A lower bound worked in full for triplet H₂NP with P–N at 2.5 Å, (4e, 4o)

The model geometry, chosen for the triplet, is Cs, with these bond lengths in Å: P–N 1.70; each N–H 1.02. Angles: H1–N–H2 112°, H1–N–P 120°. From there P–N is set to 2.5 Å, the pieces moving rigidly. H is the Coulomb Hamiltonian of 4 electrons in the 4 natural orbitals of a ³A″ CASSCF/def2-SVP solution, with 10 inner orbitals (8 a′, 2 a″) kept full.

Orbitals (Cs labels; main atomic weights):
1 (a′): σ(P–N); N 2p 54%, P 3p 43%
2 (a′), 3 (a″): P 3p
4 (a′): σ*(P–N); P 3p 54%, N 2p 39%

With E_pq = Σ_σ a†_pσ a_qσ, and leaving out the constant energy of the nuclei and inner orbitals, H = Σ h_pq E_pq + ½ Σ (pq|rs)(E_pq E_rs − δ_qr E_ps). The integrals below, rounded to whole millihartrees (mEh), define this finite model, whose lower bounds say nothing about the continuum. Those not related to them by permutation symmetry are zero.
h₁₁ = −1310, h₂₂ = −1276, h₃₃ = −1281, h₄₄ = −1195, h₁₂ = 7, h₁₄ = −51, h₂₄ = −2
(11|11) = 414, (22|22) = 425, (33|33) = 426, (44|44) = 415, (11|22) = 282, (11|33) = 280, (11|44) = 406, (22|33) = 377, (22|44) = 310, (33|44) = 309
(12|12) = 11, (13|13) = 10, (14|14) = 159, (23|23) = 24, (24|24) = 15, (34|34) = 15
(11|12) = 7, (11|14) = −83, (11|24) = −5, (12|14) = −13, (12|22) = −8, (12|24) = 10, (12|33) = −6, (12|44) = 6, (13|23) = −1, (13|34) = 12, (14|22) = 82, (14|24) = 6, (14|33) = 84, (14|44) = −58, (22|24) = 7, (23|34) = 1, (24|33) = 6, (24|44) = −1

Enclose its lowest triplet energy E by a trial state and a certificate short enough to check.

Energy bounds are rounded outwards (lower ones down, upper ones up), and floors on eigenvalues and the certificate's constant are rounded down. Gaps come from the printed energies.

The determinant Φ with occupations |2110⟩ and parallel open spins has E₀ = 2h₁₁ + h₂₂ + h₃₃ + (11|11) + 2(11|22) + 2(11|33) + (22|33) − (12|12) − (13|13) − (23|23) = −3307. These orthogonal functions have its spin:
E₄₁²Φ/2, with coupling to Φ (14|14) = 159, lies −2h₁₁ + 2h₄₄ − (11|11) + (44|44) − 2(11|22) − 2(11|33) + 2(22|44) + 2(33|44) + (12|12) + (13|13) − (24|24) − (34|34) = 336 above it
E₄₃E₃₁Φ, with squared norm 2 and coupling to Φ h₁₄ + (11|14) + (13|34) + (14|22) + (14|33) = 44
E₂₁E₄₂Φ, with squared norm 2 and coupling to Φ −h₁₄ − (11|14) + 2(12|24) + (13|34) − (14|22) − (14|33) = 0
On Φ and these, H − E₀ has the lower triangle [0; 159, 336; 44, 23, 218; 0, −67, −158, 202]. The coefficients 1, −0.41, −0.16, −0.15 give E ≤ −3307 − 90.66/1.2643 ≤ −3378.70. Full CI, which is numerically exact, gives E ≤ −3379.681, so the correlation energy E₀ − E is 72.681 mEh.

On 4 electrons, H is a sum over pairs of K = (h + h′)/3 + v, where h and h′ act on the pair's two electrons and v is their repulsion. A triplet has on average 2 singlet and 4 triplet pairs. Each costs at least K's lowest eigenvalue for its spin (the D condition). The normalized pair 11 has 2×(−1310)/3 + 414 = −459.3, and 12 has (−1310 − 1276)/3 + 282 ± 11. Here are K's blocks, as rounded lower triangles, each with a floor on its eigenvalues that was proved by exact elimination.
Singlet 11, 12, 14, 22, 24, 33, 44: [−459.3; 13.2, −569.0; −141.4, −18.7, −270.0; 11.0, −8.0, 14.1, −425.7; −18.4, 75.0, 14.3, 9.0, −498.7; 10.0, −1.4, 17.0, 24.0, 1.4, −428.0; 159.0, 8.5, −106.1, 15.0, −2.4, 15.0, −381.7] ≥ −622.0
Singlet 13, 23, 34: [−573.7; −4.7, −451.3; 79.0, 6.3, −501.3] ≥ −624.8
Triplet 12, 14, 24: [−591.0; 7.3, −588.0; −55.0, 2.3, −528.7] ≥ −624.6
Triplet 13, 23, 34: [−593.7; −2.7, −499.3; −55.0, −4.3, −531.3] ≥ −625.9
So E ≥ −2×624.8 − 4×625.9 = −3753.2, a gap of 514% of the correlation energy.

Holes give the Q condition. The full shell has the Fock elements F₁₁ = −1310 + 414 + 2×282 − 11 + 2×280 − 10 + 2×406 − 159 = 860, F₂₂ = −1276 + 425 + 2×282 − 11 + 2×377 − 24 + 2×310 − 15 = 1037, F₃₃ = −1281 + 426 + 2×280 − 10 + 2×377 − 24 + 2×309 − 15 = 1028, F₄₄ = −1195 + 415 + 2×406 − 159 + 2×310 − 15 + 2×309 − 15 = 1081, F₁₂ = 1, F₁₄ = 118 and F₂₄ = 18, and the energy tr(h + F) = −1056. Its 4 holes have −F for h and the same repulsion, and form 2 singlet and 4 triplet pairs.
Singlet 11, 12, 14, 22, 24, 33, 44: [−159.3; 9.4, −339.3; −173.0, −24.0, −82.0; 11.0, −11.8, 14.1, −266.3; −18.4, 52.7, 11.7, 1.4, −381.0; 10.0, −1.4, 17.0, 24.0, 1.4, −259.3; 159.0, 8.5, −137.7, 15.0, −9.9, 15.0, −305.7] ≥ −419.3
Singlet 13, 23, 34: [−339.3; −7.3, −287.3; 56.7, 1.0, −379.0] ≥ −419.5
Triplet 12, 14, 24: [−361.3; 2.0, −400.0; −32.7, −0.3, −411.0] ≥ −427.3
Triplet 13, 23, 34: [−359.3; −5.3, −335.3; −32.7, 1.0, −409.0] ≥ −425.3
So E ≥ −1056 − 2×419.5 − 4×427.3 = −3604.2, a gap of 309%.

Subtracting squares first does better. Let γ_pq = ⟨E_pq⟩ and Γ_pq,rs = Σ_στ ⟨a†_pσ a†_qτ a_sτ a_rσ⟩ = Γ_qp,sr = Γ_rs,pq in a real state, so that ⟨H⟩ = Σ h_pq γ_pq + ½ Σ (pr|qs) Γ_pq,rs. ‖B‖² is ⟨B†B⟩ summed over any spin components, and P†_pq = a†_p↑a†_q↓ + a†_q↑a†_p↓ (one term if p = q).
s₁ = ‖P†₁₁ − 0.82P†₁₄ + 0.43P†₄₄ + 0.07P†₁₂‖² = 2.5395 − 1.6773γ₁₁ − 0.0049γ₂₂ − 0.8573γ₄₄ − 0.14γ₁₂ + 2.3452γ₁₄ + 0.1148γ₂₄ + 0.5Γ₁₁,₁₁ + 0.0049Γ₁₂,₁₂ + 0.0049Γ₁₂,₂₁ + 0.6724Γ₁₄,₁₄ + 0.6724Γ₁₄,₄₁ + 0.09245Γ₄₄,₄₄ + 0.14Γ₁₁,₁₂ − 1.64Γ₁₁,₁₄ + 0.43Γ₁₁,₄₄ − 0.1148Γ₁₂,₁₄ − 0.1148Γ₁₂,₄₁ + 0.0602Γ₁₂,₄₄ − 0.7052Γ₁₄,₄₄
s₂ = ‖P†₁₁ + 0.42P†₄₄ − 0.11P†₂₄‖² = 1.2006 − γ₁₁ − 0.0121γ₂₂ − 0.1885γ₄₄ + 0.0924γ₂₄ + 0.5Γ₁₁,₁₁ + 0.0121Γ₂₄,₂₄ + 0.0121Γ₂₄,₄₂ + 0.0882Γ₄₄,₄₄ − 0.22Γ₁₁,₂₄ + 0.42Γ₁₁,₄₄ − 0.0924Γ₂₄,₄₄
s₃ = ‖E₃₂ − 0.13E₃₁ − 0.11E₃₄‖² = 0.0169γ₁₁ + γ₂₂ + 0.0121γ₄₄ − 0.26γ₁₂ + 0.0286γ₁₄ − 0.22γ₂₄ + 0.0169Γ₁₃,₃₁ + Γ₂₃,₃₂ + 0.0121Γ₃₄,₄₃ − 0.26Γ₁₃,₃₂ + 0.0286Γ₁₃,₃₄ − 0.22Γ₂₃,₃₄
s₄ = ‖E₁₄ − 0.96E₂₄ − 0.5E₂₁ + 0.44E₄₁‖² = 0.4436γ₁₁ + 1.9216γ₄₄ + 0.96γ₁₄ + 0.25Γ₁₂,₂₁ + 1.1936Γ₁₄,₄₁ + 0.9216Γ₂₄,₄₂ − Γ₁₁,₂₄ + 0.88Γ₁₁,₄₄ + 0.96Γ₁₂,₂₄ − 0.44Γ₁₂,₄₁ − 0.8448Γ₁₂,₄₄ − 1.92Γ₁₄,₄₂
s₅ = ‖P†₁₃ + 0.43P†₃₄ + 0.39P†₂₃‖² = 2.674 − γ₁₁ − 0.1521γ₂₂ − 1.337γ₃₃ − 0.1849γ₄₄ − 0.78γ₁₂ − 0.86γ₁₄ − 0.3354γ₂₄ + Γ₁₃,₁₃ + Γ₁₃,₃₁ + 0.1521Γ₂₃,₂₃ + 0.1521Γ₂₃,₃₂ + 0.1849Γ₃₄,₃₄ + 0.1849Γ₃₄,₄₃ + 0.78Γ₁₃,₂₃ + 0.78Γ₁₃,₃₂ + 0.86Γ₁₃,₃₄ + 0.86Γ₁₃,₄₃ + 0.3354Γ₂₃,₃₄ + 0.3354Γ₂₃,₄₃
s₆ = ‖P†₂₃ − 0.3P†₁₃ − 0.19P†₃₄‖² = 2.2522 − 0.09γ₁₁ − γ₂₂ − 1.1261γ₃₃ − 0.0361γ₄₄ + 0.6γ₁₂ − 0.114γ₁₄ + 0.38γ₂₄ + 0.09Γ₁₃,₁₃ + 0.09Γ₁₃,₃₁ + Γ₂₃,₂₃ + Γ₂₃,₃₂ + 0.0361Γ₃₄,₃₄ + 0.0361Γ₃₄,₄₃ − 0.6Γ₁₃,₂₃ − 0.6Γ₁₃,₃₂ + 0.114Γ₁₃,₃₄ + 0.114Γ₁₃,₄₃ − 0.38Γ₂₃,₃₄ − 0.38Γ₂₃,₄₃
s₇ = ‖P†₁₂ + 0.4P†₂₄‖² = 2.32 − γ₁₁ − 1.16γ₂₂ − 0.16γ₄₄ − 0.8γ₁₄ + Γ₁₂,₁₂ + Γ₁₂,₂₁ + 0.16Γ₂₄,₂₄ + 0.16Γ₂₄,₄₂ + 0.8Γ₁₂,₂₄ + 0.8Γ₁₂,₄₂
s₈ = ‖E₃₄ + 0.52E₃₁ + 0.18E₃₂‖² = 0.2704γ₁₁ + 0.0324γ₂₂ + γ₄₄ + 0.1872γ₁₂ + 1.04γ₁₄ + 0.36γ₂₄ + 0.2704Γ₁₃,₃₁ + 0.0324Γ₂₃,₃₂ + Γ₃₄,₄₃ + 0.1872Γ₁₃,₃₂ + 1.04Γ₁₃,₃₄ + 0.36Γ₂₃,₃₄
s₉ = ‖P†₁₄ + 0.73P†₁₁ − 0.61P†₁₂ + 0.31P†₄₄‖² = 3.3732 − 1.905γ₁₁ − 0.3721γ₂₂ − 1.0961γ₄₄ + 0.8906γ₁₂ − 2.08γ₁₄ + 1.22γ₂₄ + 0.26645Γ₁₁,₁₁ + 0.3721Γ₁₂,₁₂ + 0.3721Γ₁₂,₂₁ + Γ₁₄,₁₄ + Γ₁₄,₄₁ + 0.04805Γ₄₄,₄₄ − 0.8906Γ₁₁,₁₂ + 1.46Γ₁₁,₁₄ + 0.2263Γ₁₁,₄₄ − 1.22Γ₁₂,₁₄ − 1.22Γ₁₂,₄₁ − 0.3782Γ₁₂,₄₄ + 0.62Γ₁₄,₄₄

In ⟨H⟩ − 152s₁ − 55.1s₂ − 9s₃ − 9s₄ − 7.3s₅ − 15.4s₆ − 8.6s₇ − 8s₈ − s₉, these coefficients change:
constant: −2.5395×152 − 1.2006×55.1 − 2.674×7.3 − 2.2522×15.4 − 2.32×8.6 − 3.3732×1 ≥ −529.69
γ₁₁: −1310 + 1.6773×152 + 55.1 − 0.0169×9 − 0.4436×9 + 7.3 + 0.09×15.4 + 8.6 − 0.2704×8 + 1.905×1 ≈ −987.07
γ₂₂: −1276 + 0.0049×152 + 0.0121×55.1 − 9 + 0.1521×7.3 + 15.4 + 1.16×8.6 − 0.0324×8 + 0.3721×1 ≈ −1256.99
γ₃₃: −1281 + 1.337×7.3 + 1.1261×15.4 ≈ −1253.9
γ₄₄: −1195 + 0.8573×152 + 0.1885×55.1 − 0.0121×9 − 1.9216×9 + 0.1849×7.3 + 0.0361×15.4 + 0.16×8.6 − 8 + 1.0961×1 ≈ −1075.33
γ₁₂: 14 + 0.14×152 + 0.26×9 + 0.78×7.3 − 0.6×15.4 − 0.1872×8 − 0.8906×1 ≈ 31.69
γ₁₄: −102 − 2.3452×152 − 0.0286×9 − 0.96×9 + 0.86×7.3 + 0.114×15.4 + 0.8×8.6 − 1.04×8 + 2.08×1 ≈ −458.69
γ₂₄: −4 − 0.1148×152 − 0.0924×55.1 + 0.22×9 + 0.3354×7.3 − 0.38×15.4 − 0.36×8 − 1.22×1 ≈ −32.06
Γ₁₁,₁₁: 207 − 0.5×152 − 0.5×55.1 − 0.26645×1 ≈ 103.18
Γ₁₂,₁₂: 282 − 0.0049×152 − 8.6 − 0.3721×1 ≈ 272.28
Γ₁₂,₂₁: 11 − 0.0049×152 − 0.25×9 − 8.6 − 0.3721×1 ≈ −0.97
Γ₁₃,₁₃: 280 − 7.3 − 0.09×15.4 ≈ 271.31
Γ₁₃,₃₁: 10 − 0.0169×9 − 7.3 − 0.09×15.4 − 0.2704×8 ≈ −1
Γ₁₄,₁₄: 406 − 0.6724×152 − 1 ≈ 302.8
Γ₁₄,₄₁: 159 − 0.6724×152 − 1.1936×9 − 1 ≈ 45.05
Γ₂₃,₂₃: 377 − 0.1521×7.3 − 15.4 ≈ 360.49
Γ₂₃,₃₂: 24 − 9 − 0.1521×7.3 − 15.4 − 0.0324×8 ≈ −1.77
Γ₂₄,₂₄: 310 − 0.0121×55.1 − 0.16×8.6 ≈ 307.96
Γ₂₄,₄₂: 15 − 0.0121×55.1 − 0.9216×9 − 0.16×8.6 ≈ 4.66
Γ₃₄,₃₄: 309 − 0.1849×7.3 − 0.0361×15.4 ≈ 307.09
Γ₃₄,₄₃: 15 − 0.0121×9 − 0.1849×7.3 − 0.0361×15.4 − 8 ≈ 4.99
Γ₄₄,₄₄: 207.5 − 0.09245×152 − 0.0882×55.1 − 0.04805×1 ≈ 188.54
Γ₁₁,₁₂: 14 − 0.14×152 + 0.8906×1 ≈ −6.39
Γ₁₁,₁₄: −166 + 1.64×152 − 1.46×1 = 81.82
Γ₁₁,₂₄: −26 + 0.22×55.1 + 9 ≈ −4.88
Γ₁₁,₄₄: 159 − 0.43×152 − 0.42×55.1 − 0.88×9 − 0.2263×1 ≈ 62.35
Γ₁₂,₁₄: −10 + 0.1148×152 + 1.22×1 ≈ 8.67
Γ₁₂,₂₄: 20 − 0.96×9 − 0.8×8.6 = 4.48
Γ₁₂,₄₁: −26 + 0.1148×152 + 0.44×9 + 1.22×1 ≈ −3.37
Γ₁₂,₄₂: 164 − 0.8×8.6 = 157.12
Γ₁₂,₄₄: 12 − 0.0602×152 + 0.8448×9 + 0.3782×1 ≈ 10.83
Γ₁₃,₂₃: −12 − 0.78×7.3 + 0.6×15.4 ≈ −8.45
Γ₁₃,₃₂: −2 + 0.26×9 − 0.78×7.3 + 0.6×15.4 − 0.1872×8 ≈ 2.39
Γ₁₃,₃₄: 24 − 0.0286×9 − 0.86×7.3 − 0.114×15.4 − 1.04×8 ≈ 7.39
Γ₁₃,₄₃: 168 − 0.86×7.3 − 0.114×15.4 ≈ 159.97
Γ₁₄,₄₂: 12 + 1.92×9 = 29.28
Γ₁₄,₄₄: −116 + 0.7052×152 − 0.62×1 ≈ −9.43
Γ₂₃,₃₄: 2 + 0.22×9 − 0.3354×7.3 + 0.38×15.4 − 0.36×8 ≈ 4.5
Γ₂₃,₄₃: 12 − 0.3354×7.3 + 0.38×15.4 ≈ 15.4
Γ₂₄,₄₄: −2 + 0.0924×55.1 ≈ 3.09
Sharing each, unrounded, among its equal moments gives new integrals, and a new K.
Singlet 11, 12, 14, 22, 24, 33, 44: [−451.68; 2.95, −476.70; −50.26, −2.69, −339.62; 11.00, −3.85, 14.14, −412.99; −3.45, 4.35, 25.92, 2.34, −464.82; 10.00, −1.41, 16.97, 24.00, 1.41, −409.93; 62.35, 7.66, −114.78, 15.00, −5.37, 15.00, −339.81] ≥ −480.05
Singlet 13, 23, 34: [−476.68; 2.25, −478.24; 7.23, 4.61, −464.33] ≥ −480.05
Triplet 12, 14, 24: [−474.77; 0.68, −429.72; 0.13, −3.36, −474.15] ≥ −474.86
Triplet 13, 23, 34: [−474.67; −0.14, −474.70; 0.16, −0.11, −474.30] ≥ −474.84
So E ≥ −529.69 − 2×480.05 − 4×474.86 = −3389.23, a gap of 13%, and with the short trial state −3389.23 ≤ E ≤ −3378.70.

What each square buys, with the weights optimized afresh each time:
square | E ≥ with those up to it | E ≥ with all but it
s₁ | −3431.3 | −3712
s₂ | −3414.0 | −3407.6
s₃ | −3407.1 | −3396.0
s₄ | −3405.6 | −3396.8
s₅ | −3400.6 | −3395.2
s₆ | −3398.0 | −3395.2
s₇ | −3396.1 | −3394.1
s₈ | −3389.0 | −3396.1
s₉ | −3388.7 | −3389.0

A semidefinite program over all squares of aa, a†a† and a†a (DQG) certifies −3384.43 (a gap of 6.5%, in 0.02 s). Adding T1 and T2′, the sums of two squares of cubic operators whose three-electron terms cancel, gives −3379.682 (exact but for rounding).